Ground-state bootstrap of a circuit of five Josephson junctions on four islands

Superconducting islands 1, 2, 3 and 4 and the ground, 0, are joined by the junctions 1–0, 1–3, 1–4, 2–3 (area 0.75) and 3–0. A junction of the default area, 1, has capacitance C and Josephson energy 0.5, in units of e²/2C. A further capacitance 0.5C joins each of 1–0, 2–0, 3–0 and 4–0. H = 4nᵀc⁻¹n + V, where c is the capacitance matrix in units of C, nⱼ = −i ∂/∂φⱼ counts Cooper pairs, with no cut-off, and
  V = −0.5 cos φ₁ − 0.5 cos φ₃ − 0.5 cos(φ₁ − φ₄) − 0.5 cos(φ₁ − φ₃) − 0.375 cos(φ₂ − φ₃).
Bound the ground energy E₀ on both sides.

Bounds, including derived ones, are rounded outwards (lower ones down, upper ones up). Gaps and growth factors come from the printed numbers.

Here c = [3.5, 0, −1, −1; 0, 1.25, −0.75, 0; −1, −0.75, 3.25, 0; −1, 0, 0, 1.5], so the charging energy is (84n₁² + 36n₁n₂ + 60n₁n₃ + 112n₁n₄ + 197n₂² + 102n₂n₃ + 24n₂n₄ + 85n₃² + 40n₃n₄ + 176n₄²)/52. The ground state is invariant under (φ₁, φ₂, φ₃, φ₄) → (−φ₁, −φ₂, −φ₃, −φ₄). For an angle θ, write i[H, θ] = 2κm with [θ, m] = i, and V′ = i[m, V]. The stationarity of m sin tθ is the recursion 2κt⟨m cos tθ m⟩ = ⟨V′ sin tθ⟩ − ½κt³⟨cos tθ⟩. For instance, at t = 1:
  θ = φ₁: κ = 21/13, m = (42n₁ + 9n₂ + 15n₃ + 28n₄)/42, V′ = (84 sin φ₁ + 30 sin φ₃ + 28 sin(φ₁ − φ₄) + 54 sin(φ₁ − φ₃) − 9 sin(φ₂ − φ₃))/168
    ⟨m cos θ m⟩ = (1092 − 3528⟨cos φ₁⟩ + 702⟨cos φ₃⟩ + 364⟨cos φ₄⟩ − 1092⟨cos 2φ₁⟩ − 390⟨cos(φ₁ + φ₃)⟩ + 390⟨cos(φ₁ − φ₃)⟩ − 364⟨cos(2φ₁ − φ₄)⟩ − 702⟨cos(2φ₁ − φ₃)⟩ + 117⟨cos(φ₁ + φ₂ − φ₃)⟩ − 117⟨cos(φ₁ − φ₂ + φ₃)⟩)/14112
  θ = φ₁ − φ₄: κ = 37/13, m = (14n₁ + 3n₂ + 5n₃ − 60n₄)/74, V′ = (28 sin φ₁ + 10 sin φ₃ + 148 sin(φ₁ − φ₄) + 18 sin(φ₁ − φ₃) − 3 sin(φ₂ − φ₃))/296
    ⟨m cos θ m⟩ = (1924 + 364⟨cos φ₄⟩ − 10952⟨cos(φ₁ − φ₄)⟩ + 234⟨cos(φ₃ − φ₄)⟩ − 364⟨cos(2φ₁ − φ₄)⟩ − 130⟨cos(φ₁ + φ₃ − φ₄)⟩ + 130⟨cos(φ₁ − φ₃ − φ₄)⟩ − 1924⟨cos(2φ₁ − 2φ₄)⟩ − 234⟨cos(2φ₁ − φ₃ − φ₄)⟩ + 39⟨cos(φ₁ + φ₂ − φ₃ − φ₄)⟩ − 39⟨cos(φ₁ − φ₂ + φ₃ − φ₄)⟩)/43808

For a real periodic F, H is the local energy ε = (H exp F)/exp F plus a positive form in the operators ∂ⱼ − ∂ⱼF. Take
  F = 0.24 cos φ₁ + 0.24 cos φ₃ + 0.16 cos(φ₁ − φ₄) + 0.19 cos(φ₁ − φ₃) + 0.1 cos(φ₂ − φ₃)
  ∂₁F = −0.24 sin φ₁ − 0.16 sin(φ₁ − φ₄) − 0.19 sin(φ₁ − φ₃)
  ∂₂F = −0.1 sin(φ₂ − φ₃)
  ∂₃F = −0.24 sin φ₃ + 0.19 sin(φ₁ − φ₃) + 0.1 sin(φ₂ − φ₃)
  ∂₄F = 0.16 sin(φ₁ − φ₄)
  ε = (−192581 − 166960 cos φ₁ − 16320 cos φ₂ − 161248 cos φ₃ − 21504 cos φ₄ + 48384 cos 2φ₁ + 34560 cos(φ₁ + φ₃) − 46400 cos(φ₁ − φ₄) − 140360 cos(φ₁ − φ₃) − 8360 cos(φ₁ − φ₂) − 30000 cos(φ₂ − φ₃) + 48960 cos 2φ₃ − 10944 cos(φ₃ − φ₄) + 21504 cos(2φ₁ − φ₄) + 49248 cos(2φ₁ − φ₃) − 5760 cos(φ₁ + φ₂ − φ₃) + 7680 cos(φ₁ + φ₃ − φ₄) − 7680 cos(φ₁ − φ₃ − φ₄) + 50160 cos(φ₁ − 2φ₃) + 5760 cos(φ₁ − φ₂ + φ₃) + 16320 cos(φ₂ − 2φ₃) + 37888 cos(2φ₁ − 2φ₄) + 10944 cos(2φ₁ − φ₃ − φ₄) + 39349 cos(2φ₁ − 2φ₃) − 1280 cos(φ₁ + φ₂ − φ₃ − φ₄) + 8360 cos(φ₁ + φ₂ − 2φ₃) + 1280 cos(φ₁ − φ₂ + φ₃ − φ₄) + 18000 cos(2φ₂ − 2φ₃))/1040000
A sum of squares proves ε ≥ −0.62, so E₀ ≥ −0.62.

At level L, an operator O combines products of up to L of V's exponentials, and of up to L − 1 with one nⱼ. Every state has ⟨O†O⟩ ≥ 0, and the ground state is stationary and has ⟨O†[H, O]⟩ ≥ 0 too. The least and greatest ⟨H⟩ that they allow bound E₀, by exactly checked semidefinite duals. The gap is from the lower bound to the best trial energy, relative to the energy gained from V, −E₀ ≈ 0.321.

L | operators | lower, from ⟨O†O⟩ alone | lower | upper | gap | seconds
1 | 15 | −0.545 | −0.384 | none | 0.20 | 0.1
2 | 99 | −0.3307 | −0.32113 | 1.697 | 7.8×10⁻⁴ | 120

Trial states give E₀ ≤ −0.208 (a product state) and E₀ ≤ −0.32088 (all |nⱼ| ≤ 6). The bootstrap's upper bound can't pass about 0.96, the ground energy with n shifted by (0, 0.5, 0, 0.5), whose commutators are the same. With constraints left out at level 2:

restriction | lower | distance from the best trial energy grows by
⟨O†[H, O]⟩ ≥ 0 only at level 1, stationarity kept | −0.3286 | ×31
no new operator uses φ₁ | −0.337 | ×64
no new operator uses φ₁ − φ₄ | −0.3252 | ×17

The constraints bound other means too. The last two columns are uncertified.

mean of | certified at level 2, with ⟨H⟩ ≤ the trial energy | an optimum of ⟨O†O⟩ ≥ 0 at level 1 | product state
cos φ₁ | [0.366, 0.382] | 0.49 | 0.38
cos(φ₁ − φ₃) | [0.316, 0.330] | 0.45 | 0.14

With a flux phase of π on junction 1–3 instead, level 2 and a trial state put E₀ in [−0.22266, −0.22258], higher by at least 0.0982. Second-order perturbation theory gives −0.2777, which is provably too high.